Proving Temple's hypothesis for ¹A₁, ³A₁ and ³B₂ in BH₂⁵⁺ (isosceles triangle with apex angle 120°, R = 1 bohr)

Two electrons move in the continuum around fixed nuclei: H(1) and H(2) are each a distance R from B, at an angle of 120°, where R = 1. In atomic units Ĥ = h₁ + h₂ + 1/r₁₂, with h = −∇²/2 − 1/r_H(1) − 5/r_B − 1/r_H(2). Energies omit the nuclear repulsion, 2·5/1 + 1/1.732 ≈ 10.577. The point group is C2v, with H(1) at (0, 0.87, −0.36), B at (0, 0, 0.14) and H(2) at (0, −0.87, −0.36). In each of the sectors ¹A₁ (totally symmetric), ³A₁ and ³B₂ (transforming like y), the levels are E₀ ≤ E₁ ≤ …, with each multiplet counted once. How much repulsion must a bound on E₁ keep for Temple's inequality to bound E₀?

Bounds are rounded outwards (lower ones and ρ down, upper ones up). Gaps and widths come from the printed numbers, and the gaps are rounded up.

For a normalized ψ of K symmetrized correlated Gaussians, λ = ⟨Ĥ⟩ is an upper bound and r = (Ĥ − λ)ψ is the residual. If λ < ρ ≤ E₁, then (Ĥ − E₀)(Ĥ − ρ) ≥ 0, which gives Temple's E₀ ≥ λ − ‖r‖²/(ρ − λ). Even with half its kinetic energy, h is certified to stay above −29. So with T the electrons' kinetic energy and any s > 0, Ĥ + c ≥ (T + s)/2 for c = 58 + s/2. Dividing the product by Ĥ + c discounts the residual's short wavelengths, and gives the weighted bound E₀ ≥ λ − μ(ρ + c)/(ρ − λ) for a certified μ ≥ 2⟨r|(T + s)⁻¹|r⟩. Both norms are rounded up far enough to cover the rounding of λ.

The states of h below −2 are counted by the eigenvalues above 1 of its Birman–Schwinger kernel. Expanding that in 1518 Sturmians, with a bound on the rest, shows that eigenvalue number 15 is at most 0.899, so there are only 14: 7×a₁ + 3×b₂ + 3×b₁ + a₂. Gaussian orbitals |i⟩ approximate those, and 3×b₁ + 3×b₂ + 6×a₁ + a₂ more, marked °, allow for correlation. Bounds on their residuals prove h ≥ Σ eᵢ|i⟩⟨i| − 2(1 − P), where P projects on all 27. These are the main ones used below, with their radius about the centre of charge, their mean inverse distance from each kind of centre (which shows where they sit) and their e:

orbital | √⟨r²⟩ | ⟨1/r_H(1)⟩ | ⟨1/r_B⟩ | e
1a₁ | 0.372 | 1.00 | 5.00 | −14.506
1b₂ | 0.977 | 1.22 | 1.31 | −5.360
2a₁ | 0.997 | 1.18 | 1.39 | −5.316
3a₁ | 1.2 | 0.74 | 1.35 | −4.534
2b₂ | 1.6 | 0.84 | 0.82 | −2.830
4a₁ | 1.6 | 0.84 | 0.76 | −2.821
5a₁ | 1.9 | 0.65 | 0.74 | −2.566
3b₂ | 2.1 | 0.60 | 0.67 | −2.474
7a₁ | 2.4 | 0.45 | 0.65 | −2.222
4b₂° | 1.3 | 0.90 | 1.59 | −0.861
9a₁° | 1.9 | 0.68 | 1.17 | −0.840
5b₂° | 1.6 | 1.27 | 1.05 | −0.702
10a₁° | 1.6 | 0.80 | 1.52 | −0.604
12a₁° | 0.75 | 1.33 | 3.31 | 1.710
13a₁° | 0.66 | 0.96 | 6.19 | 8.502

Without repulsion a configuration has its bare energy, the sum of its e. A state with an electron outside P is only known to lie above −14.506 − 2 = −16.506, a ceiling on every bound from these orbitals. Bazley's projection restores part of the repulsion: by Cauchy–Schwarz, 1/r₁₂ is at least the operator that is (Q r₁₂ Q)⁻¹ on a set Q of configurations and 0 elsewhere, so that replacement lowers every level. A bound is set either by an eigenvalue of the matrix inside Q or by something left outside. Q starts from the lowest two configurations. Each later step adds the lowest one outside if that holds the bound down, and otherwise the one that gains most at that step. The first few give a certificate: with their bare energies D on a diagonal and a rounded matrix M ≥ Q r₁₂ Q, completing squares in D + M⁻¹ − x leaves as many negative ones as there are eigenvalues below x. That is done with the exact M⁻¹ and shown rounded, without terms under 0.0005, and rounding M and x can leave it a little below the table's row for the same configurations. The conclusions use each table's last row, and not these short certificates. Each table also shows how far below λ the two bounds on E₀ fall with that ρ, rounded up.

¹A₁ has 13·14/2 (a₁⊗a₁) + 6·7/2 (b₂⊗b₂) + 6·7/2 (b₁⊗b₁) + 2·3/2 (a₂⊗a₂) = 136 configurations. With K = 128 (8.8 s), λ = −26.0420783, ‖r‖² = 2.78, s = 20, c = 68 and μ = 2.25×10⁻⁶.

added to Q | its bare energy | ρ set by | ρ | ρ − λ | Temple gap | weighted gap
nothing |  | 1a₁ 2a₁ | −19.822 | 6.2200783 | 0.447 | 0.0000175
(1a₁)² | −14.506 − 14.506 = −29.012 | 1a₁ 2a₁ | −19.822 | 6.2200783 | 0.447 | 0.0000175
1a₁ 2a₁ | −14.506 − 5.316 = −19.822 | 1a₁ 3a₁ | −19.040 | 7.0020783 | 0.398 | 0.0000158
1a₁ 3a₁ | −14.506 − 4.534 = −19.040 | Q's matrix | −18.803 | 7.2390783 | 0.385 | 0.0000153
1a₁ 5a₁ | −14.506 − 2.566 = −17.072 | Q's matrix | −18.781 | 7.2610783 | 0.383 | 0.0000153
1a₁ 12a₁° | −14.506 + 1.710 = −12.796 | Q's matrix | −18.759 | 7.2830783 | 0.382 | 0.0000153
1a₁ 10a₁° | −14.506 − 0.604 = −15.110 | Q's matrix | −18.733 | 7.3090783 | 0.381 | 0.0000152
all 136 |  | Q's matrix | −18.611 | 7.4310783 | 0.375 | 0.0000150

Dropping the repulsion already gives ρ > λ. For the first three, with x = −18.805:

rows of M | rows of M⁻¹, to four decimals | diagonal of D + M⁻¹ − x
0.439  −0.100  0.093 | 2.3678  0.2164  −0.1914 | −7.8392
−0.100  1.010  −0.095 | 0.2164  1.0184  0.0735 | 0.0014
0.093  −0.095  1.043 | −0.1914  0.0735  0.9825 | 0.7475

The quadratic form is about −7.839(v₁ − 0.028v₂ + 0.024v₃)² + 0.752(v₃ + 0.091v₂)² + 0.0012v₂². Outside Q nothing is below 1a₁ 4a₁ at −17.327, so E₁ ≥ −18.805, against the table's −18.803.

³A₁ has 13·12/2 (a₁⊗a₁) + 6·5/2 (b₂⊗b₂) + 6·5/2 (b₁⊗b₁) + 2·1/2 (a₂⊗a₂) = 109 configurations. With K = 256 (33 s), λ = −18.754050, ‖r‖² = 2.21, s = 20, c = 68 and μ = 6.60×10⁻⁶.

added to Q | its bare energy | ρ set by | ρ | ρ − λ | Temple gap | weighted gap
nothing |  | 1a₁ 3a₁ | −19.040 | −0.285950 | no bound | no bound
1a₁ 2a₁ | −14.506 − 5.316 = −19.822 | Q's matrix | −18.873 | −0.118950 | no bound | no bound
1a₁ 3a₁ | −14.506 − 4.534 = −19.040 | Q's matrix | −18.106 | 0.648050 | 3.42 | 0.000509
1a₁ 7a₁ | −14.506 − 2.222 = −16.728 | Q's matrix | −18.078 | 0.676050 | 3.27 | 0.000488
1a₁ 9a₁° | −14.506 − 0.840 = −15.346 | Q's matrix | −18.054 | 0.700050 | 3.16 | 0.000471
1a₁ 13a₁° | −14.506 + 8.502 = −6.004 | Q's matrix | −18.044 | 0.710050 | 3.12 | 0.000465
1a₁ 10a₁° | −14.506 − 0.604 = −15.110 | Q's matrix | −18.035 | 0.719050 | 3.08 | 0.000459
all 109 |  | Q's matrix | −17.990 | 0.764050 | 2.90 | 0.000432

In this order it takes two configurations to lift ρ above λ. For the first three, with x = −18.079:

rows of M | rows of M⁻¹, to four decimals | diagonal of D + M⁻¹ − x
1.055  −0.075  0.012 | 0.9526  0.0671  0.0041 | −0.7904
−0.075  1.083  −0.308 | 0.0671  0.9656  0.1322 | 0.0046
0.012  −0.308  2.244 | 0.0041  0.1322  0.4638 | 1.8148

The quadratic form is about 1.815(v₃ + 0.002v₁ + 0.073v₂)² − 0.790(v₁ − 0.085v₂)² + 0.0006v₂². Outside Q nothing is below 1a₁ 4a₁ at −17.327, so E₁ ≥ −18.079, against the table's −18.078.

³B₂ has 13·6 (a₁⊗b₂) + 6·2 (b₁⊗a₂) = 90 configurations. With K = 128 (9.3 s), λ = −18.729321, ‖r‖² = 2.64, s = 20, c = 68 and μ = 1.56×10⁻⁵.

added to Q | its bare energy | ρ set by | ρ | ρ − λ | Temple gap | weighted gap
nothing |  | 1a₁ 2b₂ | −17.336 | 1.393321 | 1.90 | 0.000568
1a₁ 1b₂ | −14.506 − 5.360 = −19.866 | 1a₁ 2b₂ | −17.336 | 1.393321 | 1.90 | 0.000568
1a₁ 2b₂ | −14.506 − 2.830 = −17.336 | 1a₁ 3b₂ | −16.980 | 1.749321 | 1.51 | 0.000455
1a₁ 3b₂ | −14.506 − 2.474 = −16.980 | Q's matrix | −16.670 | 2.059321 | 1.29 | 0.000389
1a₁ 4b₂° | −14.506 − 0.861 = −15.367 | Q's matrix | −16.622 | 2.107321 | 1.26 | 0.000381
1a₁ 5b₂° | −14.506 − 0.702 = −15.208 | Q's matrix | −16.618 | 2.111321 | 1.26 | 0.000380
1b₂ 12a₁° | −5.360 + 1.710 = −3.650 | Q's matrix | −16.616 | 2.113321 | 1.25 | 0.000380
all 90 |  | Q's matrix | −16.607 | 2.122321 | 1.25 | 0.000378

Dropping the repulsion already gives ρ > λ. For the first three, with x = −16.671:

rows of M | rows of M⁻¹, to four decimals | diagonal of D + M⁻¹ − x
1.002  −0.129  −0.249 | 1.0400  0.0825  0.1262 | −2.1550
−0.129  1.525  0.066 | 0.0825  0.6632  −0.0116 | −0.0018
−0.249  0.066  2.009 | 0.1262  −0.0116  0.5138 | 0.2048

The quadratic form is about −2.155(v₁ − 0.038v₂ − 0.059v₃)² + 0.212(v₃ − 0.032v₂)² + 0.0012v₂². Outside Q nothing is below the ceiling at −16.506, so E₁ ≥ −16.671, against the table's −16.670.

Below, E₀ is enclosed by λ and the smallest gap. Separate Ritz calculations bound E₁ from above. The width of E₀'s enclosure is given relative to the ionization energy (the ion's ground energy, from a separate trial function, less this level's upper bound: −14.504 + 26.042 = 11.538 for ¹A₁, −14.504 + 18.754 = 4.250 for ³A₁, −14.504 + 18.729 = 4.225 for ³B₂).

sector | leading configurations of E₀ → E₁ (uncertified) | E₀ | width | E₁ | E₁ − E₀
¹A₁ | (1a₁)² (98%) → 1a₁ 2a₁ (96%) | [−26.0420933, −26.0420783] | 0.00013% | [−18.611, −18.543] | [7.431, 7.500]
³A₁ | 1a₁ 2a₁ (97%) → 1a₁ 3a₁ (97%) | [−18.754482, −18.754050] | 0.010% | [−17.99, −17.975] | [0.764, 0.780]
³B₂ | 1a₁ 1b₂ (98%) → 1a₁ 2b₂ (98%) | [−18.729699, −18.729321] | 0.0089% | [−16.607, −16.560] | [2.122, 2.170]

The second Ritz value of ψ's Gaussians, −18.466 in ¹A₁ and −16.469 in ³B₂, is above E₁ and would be a false ρ. The lowest triplet is ³A₁, as the same methods give ³B₂ ≥ −18.729699, ³B₁ ≥ −18.134 and at least −16.506 in every other sector.